Sharing the kinetic energy among the terms of the potential −2/r^(3/2) − 0.25/√r + r⁴ in four dimensions

In the continuum in four dimensions, H = −∇² + V(r) (ħ = 1, mass ½), with V(r) = −2/r^(3/2) − 0.25/√r + r⁴. Bound the lowest level E for ℓ = 0 and ℓ = 2 by splitting H into three one-term problems. Errors, in brackets, are relative to the kinetic energy.

Bounds are rounded outwards (lower ones down, upper ones up), and the scaled levels ε are rounded down. Errors come from the printed numbers.

Give each term a share x of T = −∇². The lowest level of a sum is at least the sum of the lowest levels, which by scaling are 16ε/x³ for −2/r^(3/2), 0.25^(4/3) ε/x^(1/3) for −0.25/√r and x^(2/3) ε for r⁴. Each ε is the level for coefficients of unit size. It depends on λ, where the centrifugal term is (λ² − ¼)/r². Validated node counts bound ε from below. The best shares make ⟨T⟩ equal in the pieces' own ground states. Next, λ²/r² can have its own shares y, so that a piece's kinetic part is proportional to x(−d²/dr² − 1/(4r²)) + yλ²/r², and its own λ is λ√(y/x). The best y make the pieces agree on ⟨1/r²⟩ too. Moments are uncertified, as is a piece's slack, which is its energy in the true state minus its lowest level. Errors are measured from the middle of the true level's interval.

For ℓ = 0, λ = 1, and the true level has 1.8605 < E < 1.8606, ⟨T⟩ ≈ 5.25 and ⟨1/r²⟩ ≈ 3.21. With ε = −0.0178006, −0.34284 and 5.39422, equal shares give −7.690 − 0.078 + 2.593, or E ≥ −5.18 (134%), and ⟨T⟩ ≈ 69.2, 0.0779 and 5.19. Shares 0.6396, 0.0144 and 0.346 give −1.089 − 0.222 + 2.659, or E ≥ 1.34 (9.9%), with ⟨T⟩ ≈ 5.11, 5.14 and 5.12, and ⟨1/r²⟩ ≈ 3.82, 3.16 and 2.36. With both kinds of share:
term | x | y | own λ | ε | level | ⟨1/r²⟩ | share of slack
−2/r^(3/2) | 0.27 | 0.8027 | 1.7242 | −0.00133209 | −1.083 | 3.38 | 67%
−0.25/√r | 0.015 | 0.0133 | 0.94163 | −0.351313 | −0.224 | 3.38 | 2%
r⁴ | 0.715 | 0.184 | 0.50729 | 3.82197 | 3.056 | 3.37 | 31%
This sums to E ≥ 1.74 (2.3%), so y removes 77% of the error. The radial function exp(−½(r/b)²) has ⟨H⟩ ≈ 2/b² − 1.8128/b^(3/2) − 0.229766/√b + 6b⁴. At b = 0.647 that is 4.7777 − 3.4833 − 0.2856 + 1.0514, so E ≤ 2.07 (4.0%). The radial function exp(−½(r/b)^1.5) has ⟨H⟩ ≈ 1.03864/b² − 1.2/b^(3/2) − 0.197836/√b + 26.6713b⁴. At b = 0.446 that is 5.2215 − 4.0288 − 0.2962 + 1.0553, so E ≤ 1.952 (1.7%).

For ℓ = 2, λ = 3, and the true level has 11.12545 < E < 11.12546, ⟨T⟩ ≈ 8.99 and ⟨1/r²⟩ ≈ 0.732. With ε = −0.0000746152, −0.200595 and 12.8431, equal shares give −0.032 − 0.046 + 6.174, or E ≥ 6.09 (56%), and ⟨T⟩ ≈ 0.290, 0.0456 and 12.3. Shares 0.141, 0.00631 and 0.85269 give −0.426 − 0.171 + 11.549, or E ≥ 10.95 (2.0%), with ⟨T⟩ ≈ 9.06, 9.03 and 9.03, and ⟨1/r²⟩ ≈ 0.903, 0.832 and 0.718. With both kinds of share:
term | x | y | own λ | ε | level | ⟨1/r²⟩
−2/r^(3/2) | 0.017 | 0.169 | 9.4589 | −0.000000118247 | −0.38509 | 0.732
−0.25/√r | 0.0024 | 0.00766 | 5.3596 | −0.143514 | −0.16881 | 0.732
r⁴ | 0.9806 | 0.82334 | 2.7489 | 11.8281 | 11.67462 | 0.733
This sums to E ≥ 11.1207 (0.053%), so y removes 97% of the error. The radial function r² exp(−½(r/b)^2.3) has ⟨H⟩ ≈ 5.52129/b² − 1.056385/b^(3/2) − 0.198595/√b + 10.31448b⁴. At b = 0.784 that is 8.98273 − 1.52177 − 0.22429 + 3.89683, so E ≤ 11.1335 (0.089%).